Binary alloy on the hcp lattice, with V₁, V₁′, V₃, V₄ and V₄′

The infinite hcp lattice consists of the integer points (x, y, z) with x − y ≡ 0 mod 3 for even z and x − y ≡ 1 mod 3 for odd z, with metric R² = x² + xy + y² + 2z². Each site has an occupation n = 0 or 1, and H = Σ V nᵢnⱼ, counting each pair once, with couplings labelled by symmetry class. A solute atom has n = 1, and a host atom n = 0.

class | R² | example | pairs per site
1 | 3 | (0,0,0) to (1,1,0), Δz = 0 | 3
1′ | 3 | (0,0,0) to (1,0,1), Δz = ±1 | 3
3 | 8 | (0,0,0) to (0,0,2) | 1
4 | 9 | (0,0,0) to (2,1,1), Δz = ±1 | 6
4′ | 9 | (0,0,0) to (3,0,0), Δz = 0 | 3

Bound the least energy per site E₀ at each concentration θ from 0 to 1/2, for (V₁, V₁′, V₃, V₄, V₄′) = (3, 3, 1, 2, −1), (3, −3, −1, 1, 1), (8, 5, 1, 3, −2) and (12, 13, 1, −2, −2).

With spatial averages θ = ⟨n⟩ and P = ⟨nᵢnⱼ⟩, the energy per site is E = 3V₁P₁ + 3V₁′P₁′ + V₃P₃ + 6V₄P₄ + 3V₄′P₄′. An inequality that holds in every state of a small cluster can be averaged over all the cluster's symmetry images. That makes it a linear constraint on these moments in any configuration, periodic or not. Below, a, b, c, … are the values on a cluster's sites, in order, and brackets give the classes of their pairs. Coexisting domains of two structures attain the chord between their points (θ, E). Kanamori's method proves a chord to be E₀ by writing E minus the chord as a sum of nonnegative terms.

For (3, 3, 1, 2, −1), E = 9P₁ + 9P₁′ + P₃ + 12P₄ − 3P₄′. A search of periodic cells suggests these structures, with moments (θ, P₁, P₁′, P₃, P₄, P₄′):
I: the pure host; (0, 0, 0, 0, 0, 0); E = 0
II: solute atoms only where 2x − z ≡ 1 mod 6 (6-site cell, space group R32); (1/6, 0, 0, 0, 0, 1/6); E = −1/2
III: solute atoms only where 4x + 3z ≡ 0, 2, 4 mod 12 (12-site cell, space group P-62m); (1/4, 1/12, 0, 0, 0, 1/4); E = 0
IV: solute atoms only where 2x − z ≡ 0, 2 mod 6 (6-site cell, space group R32); (1/3, 1/6, 0, 1/6, 0, 1/3); E = 2/3
V: solute atoms only where z ≡ 1 mod 2 (2-site cell, space group P-6m2); (1/2, 1/2, 0, 1/2, 0, 1/2); E = 7/2

On the triangle a (0,0,0), b (0,3,0), c (1,0,1) [ac in class 1′; bc in 4; ab in 4′], the integer N = b+c−a has ⟨N⟩ = θ and ⟨N²⟩ = 3θ − 2P₁′ + 2P₄ − 2P₄′, so N(N−1) ≥ 0 gives L₁ = θ − P₁′ + P₄ − P₄′ ≥ 0.
Chord I–II is exact, as E + 3θ = 3L₁ + 9P₁ + 12P₁′ + P₃ + 9P₄ ≥ 0.
On the 7-site cluster a (2,−1,0), b (0,0,0), c (3,0,0), d (1,1,0), e (1,0,1), f (2,1,1), g (0,2,1), add these lines, whose means follow the arrows:
  b − (a + d + e + f + g) → −4θ
  ab + ad + bd + ef + eg + fg → 6P₁
  ae + be + de + df + dg → 5P₁′
  2cg + ag + bf → 4P₄
  −2bc → −2P₄′
  af − bg → 0, in a further class 2, with R² = 6
Over 2⁷ states the least sum is −1, so L₂ = 1 − 4θ + 6P₁ + 5P₁′ + 4P₄ − 2P₄′ ≥ 0.
Chord II–III is exact, as E − (6θ − 3/2) = (3/2)L₂ + (3/2)P₁′ + P₃ + 6P₄ ≥ 0.
On a (1,0,−1), b (1,1,0), c (2,2,0), d (0,3,0), e (1,0,1) [bc, bd, cd in 1; ab, be in 1′; ae in 3; ac, ad, ce, de in 4], N = a+b+c+d+e has ⟨N⟩ = 5θ and ⟨N²⟩ = 5θ + 6P₁ + 4P₁′ + 2P₃ + 8P₄, so (N−1)(N−2) ≥ 0 gives L₃ = 1 − 5θ + 3P₁ + 2P₁′ + P₃ + 4P₄ ≥ 0.
Chord III–IV is exact, as E − (8θ − 2) = L₁ + L₂ + L₃ + 3P₁′ + 3P₄ ≥ 0.
On the tetrahedron a (1,0,−1), b (2,2,0), c (0,3,0), d (1,0,1) [bc in 1; ad in 3; ab, ac, bd, cd in 4], N = a+b+c+d has ⟨N⟩ = 4θ and ⟨N²⟩ = 4θ + 2P₁ + 2P₃ + 8P₄, so (N−1)(N−2) ≥ 0 gives L₄ = 1 − 4θ + P₁ + P₃ + 4P₄ ≥ 0.
On the rhombus a (0,0,0), b (1,1,0), c (0,−1,1), d (1,0,1) [ab, cd in 1; ac, ad, bd in 1′; bc in 4], N = a+b+c+d has ⟨N⟩ = 4θ and ⟨N²⟩ = 4θ + 4P₁ + 6P₁′ + 2P₄, so (N−1)(N−2) ≥ 0 gives L₅ = 1 − 4θ + 2P₁ + 3P₁′ + P₄ ≥ 0.
Chord IV–V is exact, as E − (17θ − 5) = 3L₁ + L₄ + 4L₅ + P₄ ≥ 0.

The formation energies E − 28θ are −31/6 (II), −7 (III), −26/3 (IV) and −21/2 (V). A linear program at fixed θ also bounds E₀, starting from the range that the one-site moment leaves each term alone (Fréchet's inequalities). The table gives its bound at the θ of II, III, IV and V as larger clusters are admitted, and the worst gap there, relative to the 7/2 by which V beats a random arrangement with the same θ, which has E = 7.

θ | 1/6 | 1/4 | 1/3 | 1/2 | gap
each term alone (Fréchet) | −1/2 | −3/4 | −1 | −3/2 | 143%
plus L on ≤ 3 sites | −1/2 | −3/4 | −1 | −3/2 | 143%
plus L on ≤ 4 sites | −1/2 | −3/4 | 2/3 | 7/2 | 21%
plus L on ≤ 5 sites | −1/2 | −1/2 | 2/3 | 7/2 | 14%
plus L on ≤ 7 sites | −1/2 | 0 | 2/3 | 7/2 | 0

For (3, −3, −1, 1, 1), E = 9P₁ − 9P₁′ − P₃ + 6P₄ + 3P₄′. The candidates are:
I: θ = 0, E = 0
VI: solute atoms only at (2,−1,0), (0,0,0), (4,1,0), (0,−1,1), (1,0,1), (5,1,1), with periods (0,0,2), (3,3,0), (−3,6,0) (18-site cell, space group P6₃/mmc); (1/3, 1/9, 2/9, 1/3, 0, 0); E = −4/3
VII: solute atoms only where 2x − 4y + 7z ≡ 0, 1, 2, 3, 6, 11 mod 14 (14-site cell, space group P6₃/m); (3/7, 1/7, 2/7, 3/7, 1/14, 1/7); E = −6/7
VIII: host atoms only where 2x − 4y + 7z ≡ 0, 1, 2, 3, 6, 11 mod 14 (14-site cell, space group P6₃/m); (4/7, 2/7, 3/7, 4/7, 3/14, 2/7); E = 2/7

On (0,0,0), (0,0,2) [in class 3], L₆ = ⟨b(1−a)⟩ = θ − P₃ ≥ 0.
On the regular tetrahedron a (2,−1,0), b (0,0,0), c (1,1,0), d (1,0,1) [ab, ac, bc in 1; ad, bd, cd in 1′], N = a+b+c−d has ⟨N⟩ = 2θ and ⟨N²⟩ = 4θ + 6P₁ − 6P₁′, so N(N−1) ≥ 0 gives L₇ = θ + 3P₁ − 3P₁′ ≥ 0.
Chord I–VI is exact, as E + 4θ = L₆ + 3L₇ + 6P₄ + 3P₄′ ≥ 0.
On a (2,−1,0), b (0,0,0), c (3,0,0), d (1,0,1), e (0,2,1) [ab, ac, de in 1; ad, bd in 1′; be, cd in 2; ae, ce in 4; bc in 4′], N = a+b+c−d+e has ⟨N⟩ = 3θ and ⟨N²⟩ = 5θ + 2P₁ − 4P₁′ + 4P₄ + 2P₄′, so (N−1)(N−2) ≥ 0 gives L₈ = 1 − 2θ + P₁ − 2P₁′ + 2P₄ + P₄′ ≥ 0.
On a (2,−1,0), b (0,0,0), c (3,0,0), d (1,1,0), e (1,0,1), f (0,2,1) [ab, ac, ad, bd, cd, ef in 1; ae, be, de, df in 1′; bf, ce in 2; af, cf in 4; bc in 4′], N = a+b+c+d−e+f has ⟨N⟩ = 4θ and ⟨N²⟩ = 6θ + 8P₁ − 4P₁′ + 4P₄ + 2P₄′, so (N−1)(N−2) ≥ 0 gives L₉ = 1 − 3θ + 4P₁ − 2P₁′ + 2P₄ + P₄′ ≥ 0.
Chord VI–VII is exact, as E − (5θ − 3) = L₆ + L₇ + 2L₈ + L₉ ≥ 0.
On (0,0,0), (1,1,0), (1,0,1) [ab in 1; ac, bc in 1′], (a+b−c)(a+b−c−1) ≥ 0 gives L₁₀ = θ + P₁ − 2P₁′ ≥ 0.
On (0,0,0), (−1,2,0), (2,1,1) [ab in 1; ac, bc in 4], (a+b+c−1)(a+b+c−2) ≥ 0 gives L₁₁ = 1 − 3θ + P₁ + 2P₄ ≥ 0.
On the sites of L₂, add:
  4e − (f + g) − 2c − 3(a + b) → −6θ
  3ab + 2(ac + cd) + ad + bd + fg → 10P₁
  −(df + dg) − 2(ae + be + de) → −8P₁′
  ag + bf → 2P₄
  2bc → 2P₄′
  af + bg − 2ce → 0, in class 2
Over 2⁷ states the least sum is −3, so L₁₂ = 3 − 6θ + 10P₁ − 8P₁′ + 2P₄ + 2P₄′ ≥ 0.
Chord VII–VIII is exact, as E − (8θ − 30/7) = L₆ + (12/7)L₈ + (3/14)L₁₀ + (9/14)L₁₁ + (9/14)L₁₂ ≥ 0.
The formation energies E − 8θ are −4 (VI), −30/7 (VII) and −30/7 (VIII). At θ = 3/7 the linear program's bound, with Fréchet's inequalities always kept, drops from −6/7 to −33/28 without L₈. No other single L matters there.

For (8, 5, 1, 3, −2), E = 24P₁ + 15P₁′ + P₃ + 18P₄ − 6P₄′. The candidates are:
I: θ = 0, E = 0
II: θ = 1/6, E = −1
IX: solute atoms only at (0,0,0), (0,2,1), with periods (0,0,2), (2,2,0), (−2,4,0) (8-site cell, D0₁₉ order); (1/4, 0, 0, 1/4, 0, 0); E = 1/4
X: solute atoms only where x + y − z ≡ 0 mod 3 (6-site cell, space group C2/c); (1/3, 0, 1/9, 0, 1/9, 1/3); E = 5/3
XI: solute atoms only where 3x + z ≡ 0, 1, 4, 5 mod 9 (18-site cell, space group C2/c); (4/9, 1/9, 5/27, 0, 5/27, 4/9); E = 55/9
XII: solute atoms only where 2x − z ≡ 0, 1, 3 mod 6 (6-site cell, space group C2); (1/2, 1/6, 2/9, 1/6, 2/9, 1/2); E = 17/2

Chord I–II is exact, as E + 6θ = 6L₁ + 24P₁ + 21P₁′ + P₃ + 12P₄ ≥ 0.
On a (2,−1,0), b (0,0,0), c (−2,1,0), d (1,1,0), e (0,3,0), f (1,0,1), g (−1,1,1), k (0,2,1), add:
  −(a + f + g + k) → −4θ
  ab + ad + bd + fg + fk + gk → 6P₁
  af + cg + ek → 3P₁′
  ag + ak + cf + ck + ef + eg → 6P₄
  −(be + cd) → −2P₄′
Over 2⁸ states the least sum is −1, so L₁₃ = 1 − 4θ + 6P₁ + 3P₁′ + 6P₄ − 2P₄′ ≥ 0.
On a (0,0,0), b (1,1,0), c (−1,2,0), d (0,−1,1), e (1,0,1), f (−1,1,1), g (0,2,1), k (0,0,2), l (1,1,2), m (−1,2,2), add:
  2g − (a + b + c + k + l + m) − 2(d + e + f) → −10θ
  2(de + df + ef) + ab + ac + bc + kl + km + lm → 12P₁
  3(ad + dk) + ae + af + be + cf + ek + el + fk + fm → 14P₁′
  2ak → 2P₃
  bd + cd + dl + dm → 4P₄
  −2dg → −2P₄′
  bf + ce + em + fl − 2(ag + gk) → 0, in class 2
Over 2¹⁰ states the least sum is −2, so L₁₄ = 1 − 5θ + 6P₁ + 7P₁′ + P₃ + 2P₄ − P₄′ ≥ 0.
Chord II–IX is exact, as E − (15θ − 7/2) = (1/4)L₂ + (9/4)L₁₃ + L₁₄ + 3P₁ + (3/2)P₄ ≥ 0.
Chord IX–X is exact, as E − (17θ − 4) = 2L₂ + L₃ + L₁₃ + 3P₁ ≥ 0.
On a (2,−1,0), b (0,0,0), c (1,1,0), d (−1,2,0), e (0,3,0), f (1,0,1), g (−1,1,1), k (2,1,1), l (0,2,1), add:
  −(b + d + g) − 2(a + e + k) − 4(c + f + l) → −21θ
  2fl + ab + ac + bc + cd + ce + de + fg + fk + gl + kl → 12P₁
  2(af + cf + ck + cl + el) + bf + dl → 12P₁′
  ag + al + bk + dk + ef + eg → 6P₄
  −(ad + be + gk) → −3P₄′
Over 2⁹ states the least sum is −6, so L₁₅ = 2 − 7θ + 4P₁ + 4P₁′ + 2P₄ − P₄′ ≥ 0.
On a (2,−1,0), b (0,0,0), c (−2,1,0), d (1,1,0), e (−1,2,0), f (0,3,0), g (1,0,1), k (−1,1,1), l (0,2,1), add:
  −(b + d + e) − 3(a + c + f) − 6(g + k + l) → −30θ
  4(gk + gl + kl) + ab + ad + bc + bd + be + ce + de + df + ef → 21P₁
  2(ag + ck + fl) → 6P₁′
  2(ak + al + cg + cl + fg + fk) → 12P₄
  −(ae + bf + cd) → −3P₄′
Over 2⁹ states the least sum is −9, so L₁₆ = 3 − 10θ + 7P₁ + 2P₁′ + 4P₄ − P₄′ ≥ 0.
On a (0,0,0), b (3,0,0), c (1,1,0), d (−1,2,0), e (2,2,0), f (0,3,0), g (1,0,1), k (2,1,1), l (0,2,1), m (1,3,1), add:
  a + g − (e + f) − 4(b + d) − 5m − 6(c + k + l) → −31θ
  3(kl + km + lm) + 2(bc + cd) + ad + be + ce + cf + ef → 18P₁
  3(ck + cl) + 2(bk + dl) + cg + fl → 12P₁′
  3(bl + bm + dk + dm) + ak + eg + fg → 15P₄
  −(ab + af + de) − 2gm → −5P₄′
  2cm + el − (al + bg + dg) → 0, in class 2
  bd − ae → 0, in a further class 6, with R² = 12
Over 2¹⁰ states the least sum is −9, so L₁₇ = 9 − 31θ + 18P₁ + 12P₁′ + 15P₄ − 5P₄′ ≥ 0.
Chord X–XI is exact, as E − (40θ − 35/3) = (1/33)L₁ + (20/33)L₁₅ + (2/3)L₁₆ + (31/33)L₁₇ + P₃ ≥ 0.
On the sites of L₃, N = a+b+c+d+e has ⟨N⟩ = 5θ and ⟨N²⟩ = 5θ + 6P₁ + 4P₁′ + 2P₃ + 8P₄, so (N−2)(N−3) ≥ 0 gives L₁₈ = 3 − 10θ + 3P₁ + 2P₁′ + P₃ + 4P₄ ≥ 0.
Chord XI–XII is exact, as E − (43θ − 13) = (15/11)L₁ + (25/11)L₁₅ + L₁₆ + (3/11)L₁₇ + L₁₈ ≥ 0.
The formation energies E − 52θ are −29/3 (II), −51/4 (IX), −47/3 (X), −17 (XI) and −35/2 (XII). At θ = 1/2 the linear program's bound drops from 17/2 to 237/29 without L₁₅, 83/10 without L₁₆, 143/17 without L₁₇ and 25/3 without L₁₈. No other single L matters there.

For (12, 13, 1, −2, −2), E = 36P₁ + 39P₁′ + P₃ − 12P₄ − 6P₄′. The candidates are:
I: θ = 0, E = 0
XIII: solute atoms only where 2x − z ≡ 0 mod 5 (10-site cell, space group C2/c); (1/5, 0, 0, 0, 1/15, 1/15); E = −6/5
XIV: solute atoms only where y + 2z ≡ 0 mod 4 (8-site cell, space group Pmmn); (1/4, 0, 0, 1/4, 1/12, 1/12); E = −5/4
X: θ = 1/3, E = 1
XV: solute atoms only where y + 2z ≡ 0, 1 mod 4 (8-site cell, space group Pnma); (1/2, 1/6, 1/6, 1/2, 1/3, 1/3); E = 7

On the tetrahedron a (0,0,0), b (0,3,0), c (1,0,1), d (−1,1,1) [cd in 1; ac, ad in 1′; bc, bd in 4; ab in 4′], N = a−b+c+d has ⟨N⟩ = 2θ and ⟨N²⟩ = 4θ + 2P₁ + 4P₁′ − 4P₄ − 2P₄′, so N(N−1) ≥ 0 gives L₁₉ = θ + P₁ + 2P₁′ − 2P₄ − P₄′ ≥ 0.
Chord I–XIII is exact, as E + 6θ = 6L₁₉ + 30P₁ + 27P₁′ + P₃ ≥ 0.
On the triangular bipyramid a (1,0,−1), b (2,−1,0), c (0,0,0), d (1,1,0), e (1,0,1) [bc, bd, cd in 1; ab, ac, ad, be, ce, de in 1′; ae in 3], N = a+b+c+d+e has ⟨N⟩ = 5θ and ⟨N²⟩ = 5θ + 6P₁ + 12P₁′ + 2P₃, so (N−1)(N−2) ≥ 0 gives L₂₀ = 1 − 5θ + 3P₁ + 6P₁′ + P₃ ≥ 0.
Chord XIII–XIV is exact, as E − (−θ − 1) = 6L₁₉ + L₂₀ + 27P₁ + 21P₁′ ≥ 0.
On the sites of L₇, N = a+b+c+d has ⟨N⟩ = 4θ and ⟨N²⟩ = 4θ + 6P₁ + 6P₁′, so (N−1)(N−2) ≥ 0 gives L₂₁ = 1 − 4θ + 3P₁ + 3P₁′ ≥ 0.
Chord XIV–X is exact, as E − (27θ − 8) = 6L₁₉ + L₂₀ + 7L₂₁ + 6P₁ ≥ 0.
On (0,0,0), (1,1,0), (−1,2,0) [all pairs in class 1], (a+b+c−1)(a+b+c−2) ≥ 0 gives L₂₂ = 1 − 3θ + 3P₁ ≥ 0.
On a cluster of 10 sites, optimized weights (not listed), checked on all 2¹⁰ states, give L₂₃ = 2 − 2θ + 5P₁ + 13P₁′ + 2P₃ − 10P₄ − 5P₄′ ≥ 0.
Chord X–XV is exact, as E − (36θ − 11) = (7/2)L₁₉ + (17/2)L₂₁ + (3/2)L₂₂ + (1/2)L₂₃ ≥ 0.
The formation energies E − 58θ are −64/5 (XIII), −63/4 (XIV), −55/3 (X) and −22 (XV). At θ = 1/2 the linear program's bound drops from 7 to 223/43 without L₂₁, 53/8 without L₂₂ and 13/2 without L₂₃. No other single L matters there.

The searches whose results were kept took 2 s.